Magnetization curves of an Ising model on the triangular lattice, with J₁, J₂, J₄ and J₅

The infinite triangular lattice consists of the integer points (x, y), with metric R² = x² + xy + y². Each site has a spin σ = ±1, and H = Σ J σᵢσⱼ, counting each pair once, with couplings labelled by symmetry class.

class | R² | example | pairs per site
1 | 1 | (0,0) to (1,0) | 3
2 | 3 | (0,0) to (1,1) | 3
4 | 7 | (0,0) to (2,1) | 6
5 | 9 | (0,0) to (3,0) | 3

Bound the least energy per site E₀ at each magnetization M from 0 to 1, for (J₁, J₂, J₄, J₅) = (10, −4, 2, 1), (−6, 3, 2, −6), (3, −1, 1, 1) and (4, −1, 2, 2).

With spatial averages M = ⟨σ⟩ and C = ⟨σᵢσⱼ⟩, the energy per site is E = 3J₁C₁ + 3J₂C₂ + 6J₄C₄ + 3J₅C₅. An inequality that holds in every state of a small cluster can be averaged over all the cluster's symmetry images. That makes it a linear constraint on these moments in any configuration, periodic or not. Below, a, b, c, … are the values on a cluster's sites, in order, and brackets give the classes of their pairs. Coexisting domains of two structures attain the chord between their points (M, E). Kanamori's method proves a chord to be E₀ by writing E minus the chord as a sum of nonnegative terms.

For (10, −4, 2, 1), E = 30C₁ − 12C₂ + 12C₄ + 3C₅. A search of periodic cells suggests these structures, with moments (M, C₁, C₂, C₄, C₅):
I: σ = +1 only where x − y ≡ 0 mod 3 (3-site √3×√3 cell); (−1/3, −1/3, 1, −1/3, 1); E = −23
II: σ = −1 only where x − y ≡ 0 mod 3 (3-site √3×√3 cell); (1/3, −1/3, 1, −1/3, 1); E = −23
III: σ = +1 everywhere; (1, 1, 1, 1, 1); E = 33

On the triangle a (0,0), b (3,0), c (1,1) [ac, bc in class 2; ab in 5], ⟨(a+b−c)²⟩ = 3 − 4C₂ + 2C₅ ≥ 1, as the sum is odd, so L₁ = 1 − 2C₂ + C₅ ≥ 0.
On the equilateral triangle a (3,0), b (0,1), c (1,3) [all pairs in class 4], (a+b+c)² ≥ 1 gives L₂ = 1 + 3C₄ ≥ 0.
On (0,0), (1,0), (0,1) [all pairs in class 1], (a+b+c)² ≥ 1 gives L₃ = 1 + 3C₁ ≥ 0.
Chord I–II is exact, as E + 23 = 3L₁ + 4L₂ + 10L₃ + 6(1 − C₂) ≥ 0.
On (0,0), (2,1) [in class 4], L₄ = ⟨(1−a)(1−b)⟩ = 1 − 2M + C₄ ≥ 0.
On (0,0), (1,0) [in class 1], L₅ = ⟨(1−a)(1−b)⟩ = 1 − 2M + C₁ ≥ 0.
Chord II–III is exact, as E − (84M − 51) = 3L₁ + 12L₄ + 30L₅ + 6(1 − C₂) ≥ 0.

So in a field, with energy E − hM, M = 1/3 for 0 < h < 84 and M = 1 for h > 84. A linear program at fixed M also bounds E₀, starting from the range that the one-site moment leaves each term alone (Fréchet's inequalities). The table gives its bound at the M of II as larger clusters are admitted, and the gap there, relative to the 80/3 by which II beats a random arrangement with the same M, which has E = 11/3.

M | 1/3 | gap
each term alone (Fréchet) | −27 | 15%
plus L on ≤ 3 sites | −23 | 0

For (−6, 3, 2, −6), E = −18C₁ + 9C₂ + 12C₄ − 18C₅. The candidates are:
IV: σ = +1 only where y ≡ 0 mod 3 (3-site cell); (−1/3, 1/9, −1/3, 1/9, 1); E = −65/3
V: σ = −1 only where y ≡ 0 mod 3 (3-site cell); (1/3, 1/9, −1/3, 1/9, 1); E = −65/3
III: M = 1, E = −15

On (0,0), (3,0), (0,1) [ac in 1; bc in 4; ab in 5], (b+c−a)² ≥ 1 gives L₆ = 1 − C₁ + C₄ − C₅ ≥ 0.
On (2,0), (0,1), (1,2) [all pairs in class 2], (a+b+c)² ≥ 1 gives L₇ = 1 + 3C₂ ≥ 0.
On a (1,−1), b (−1,0), c (0,0), d (2,0), e (0,1), f (1,1) [ac, bc, ce, df, ef in 1; ab, ad, ae, be, cf, de in 2; af, cd in a further class 3, with R² = 4; bf in 4; bd in 5], ⟨(a+2b−c−d+e−f)²⟩ = 9 − 8C₁ + 8C₂ − 4C₄ − 4C₅ ≥ 1, so L₈ = 2 − 2C₁ + 2C₂ − C₄ − C₅ ≥ 0.
Chord IV–V is exact, as E + 65/3 = 14L₆ + (5/3)L₇ + 2L₈ + 2(1 − C₅) ≥ 0.
On (0,0), (1,1) [in class 2], L₉ = ⟨(1−a)(1−b)⟩ = 1 − 2M + C₂ ≥ 0.
Chord V–III is exact, as E − (10M − 25) = 14L₆ + 2L₈ + 5L₉ + 2(1 − C₅) ≥ 0.
So M = 1/3 for 0 < h < 10 and M = 1 for h > 10. At M = 1/3 the linear program's bound, with Fréchet's inequalities always kept, drops from −65/3 to −37 without L₆ and −27 without L₈. No other single L matters there.

For (3, −1, 1, 1), E = 9C₁ − 3C₂ + 6C₄ + 3C₅. The candidates are:
VI: σ = −1 only where x − y ≡ 0, 1, 3, 6 mod 8 (8-site cell); (0, −1/3, 2/3, −1/3, 1/3); E = −6
II: M = 1/3, E = −5
VII: σ = −1 only where x − y ≡ 0, 3 mod 10 (10-site cell); (3/5, 1/5, 11/15, 1/5, 7/15); E = 11/5
III: M = 1, E = 15

On a (0,−1), b (2,−1), c (−1,0), d (0,0), e (1,0), f (2,0), g (0,1), k (−1,2), l (0,2), add these lines, whose means follow the arrows:
  −(a + b + c + f + k + l) → −6M
  2(ac + bf + kl) + de + dg + eg − (ad + be + cd + ef + gk + gl) → 3C₁
  −(ae + bd + cg + dk + el + fg) → −6C₂
  2(af + ak + bc + bl + cl + fk) → 12C₄
  2(al + bk + cf) → 6C₅
  2(ab + ck + fl) − (ag + bg + ce + df + dl + ek) → 0, in class 3
Over 2⁹ states the least sum is −7, so L₁₀ = 7 − 6M + 3C₁ − 6C₂ + 12C₄ + 6C₅ ≥ 0.
Chord VI–II is exact, as E − (3M − 6) = (5/2)L₃ + (1/2)L₁₀ ≥ 0.
On a (1,0), b (2,0), c (3,0), d (0,1), e (3,1), f (0,2), g (0,3), k (1,3), add:
  −2(b + f) − 4(c + g) − 5(a + d + e + k) → −32M
  2(ab + df) + ad + ce + gk → 7C₁
  −(af + bd + be + fk) → −4C₂
  2(bk + ef) + ae + ag + bg + cd + cf + ck + dk + eg → 12C₄
  2(ak + de) + cg → 5C₅
  ac + dg + ek − 3bf → 0, in class 3
Over 2⁸ states the least sum is −16, so L₁₁ = 16 − 32M + 7C₁ − 4C₂ + 12C₄ + 5C₅ ≥ 0.
Chord II–VII is exact, as E − (27M − 14) = (1/2)L₁ + (11/2)L₅ + (1/2)L₁₁ ≥ 0.
On the centred triangle a (0,0), b (3,0), c (1,1), d (0,3) [ac, bc, cd in 2; ab, ad, bd in 5], ⟨(a+b−c+d−1)²⟩ = 5 − 4M − 6C₂ + 6C₅ ≥ 1, so L₁₂ = 2 − 2M − 3C₂ + 3C₅ ≥ 0.
Chord VII–III is exact, as E − (32M − 17) = 6L₄ + 9L₅ + L₁₂ ≥ 0.
So M = 0 for 0 < h < 3, M = 1/3 for 3 < h < 27, M = 3/5 for 27 < h < 32 and M = 1 for h > 32.

For (4, −1, 2, 2), E = 12C₁ − 3C₂ + 12C₄ + 6C₅. The candidates are:
VIII: σ = −1 only where y ≡ 0 mod 2 (2-site cell); (0, −1/3, −1/3, −1/3, −1/3); E = −9
IX: σ = −1 only where x − y ≡ 0, 2, 4 mod 7 (7-site cell); (1/7, −1/3, 5/21, −1/7, −1/3); E = −59/7
II: M = 1/3, E = −5
X: σ = −1 only at (0,0), with periods (2,0), (0,2) (4-site 2×2 cell); (1/2, 0, 0, 0, 0); E = 0
XI: σ = −1 only where 8x − y ≡ 0, 2, 7, 12, 30, 35 mod 40 (40-site cell); (7/10, 2/5, 3/5, 2/5, 2/5); E = 51/5
III: M = 1, E = 27

On the parallelogram a (0,−1), b (−1,0), c (2,0), d (1,1) [ab, cd in 1; ac, ad, bd in 4; bc in 5], ⟨(a+b+c+d−1)²⟩ = 5 − 8M + 4C₁ + 6C₄ + 2C₅ ≥ 1, so L₁₃ = 2 − 4M + 2C₁ + 3C₄ + C₅ ≥ 0.
On the sites of L₁₁, add:
  3(ab + df) + 2(bc + ce + fg + gk) → 14C₁
  −(af + bd) − 2(be + fk) → −6C₂
  4(bk + ef) + 2(ag + bg + cd + cf + ck + eg) − (ae + dk) → 18C₄
  4cg + 3(ak + de) → 10C₅
  2(ac + dg) − 2(bf + ek) → 0, in class 3
Over 2⁸ states the least sum is −12, so L₁₄ = 6 + 7C₁ − 3C₂ + 9C₄ + 5C₅ ≥ 0.
Chord VIII–IX is exact, as E − (4M − 9) = L₃ + L₁₃ + L₁₄ ≥ 0.
On the sites of L₁₀, add:
  −2(a + b + c + f + k + l) → −12M
  2(ac + bf + kl) + ad + be + cd + ef + gk + gl → 12C₁
  −(ae + bd + cg + dk + el + fg) → −6C₂
  af + ak + bc + bl + cl + fk → 6C₄
  2(al + bk + cf) → 6C₅
Over 2⁹ states the least sum is −10, so L₁₅ = 5 − 6M + 6C₁ − 3C₂ + 3C₄ + 3C₅ ≥ 0.
Chord IX–II is exact, as E − (18M − 11) = 3L₁₃ + L₁₅ ≥ 0.
On the sites of L₁₁, add:
  −(a + d) − 2(e + k) − 3(b + f) − 4(c + g) → −20M
  2(bc + fg) + ab + ce + df + gk → 8C₁
  −(af + bd) → −2C₂
  2(bg + cf) + bk + ck + ef + eg → 8C₄
  2cg + ak + de → 4C₅
Over 2⁸ states the least sum is −10, so L₁₆ = 5 − 10M + 4C₁ − C₂ + 4C₄ + 2C₅ ≥ 0.
Chord II–X is exact, as E − (30M − 15) = 3L₁₆ ≥ 0.
On (0,0), (3,0) [in class 5], L₁₇ = ⟨(1−a)(1−b)⟩ = 1 − 2M + C₅ ≥ 0.
On a cluster of 12 sites, optimized weights (not listed), checked on all 2¹² states, give L₁₈ = 31 − 62M + 12C₁ − 6C₂ + 18C₄ + 11C₅ ≥ 0.
Chord X–XI is not proved: E − (51M − 77/3) = (9/2)L₄ + 7L₅ + (1/6)L₁₂ + (11/12)L₁₇ + (5/12)L₁₈ ≥ 0 falls 1/6 short, at moments (2/3, 1/3, 5/9, 1/3, 1/3) for which no structure was found.
Chord XI–III is exact, as E − (56M − 29) = 12L₄ + 12L₅ + L₁₂ + 3L₁₇ ≥ 0.
So M = 0 for 0 < h < 4, M = 1/7 for 4 < h < 18, M = 1/3 for 18 < h < 30 and M = 1 for h > 56. This leaves out the structures next to an unproved chord. At M = 0 the linear program's bound drops from −9 to −11 without L₃ and −21/2 without L₁₄. No other single L matters there.

The searches whose results were kept took 3 s.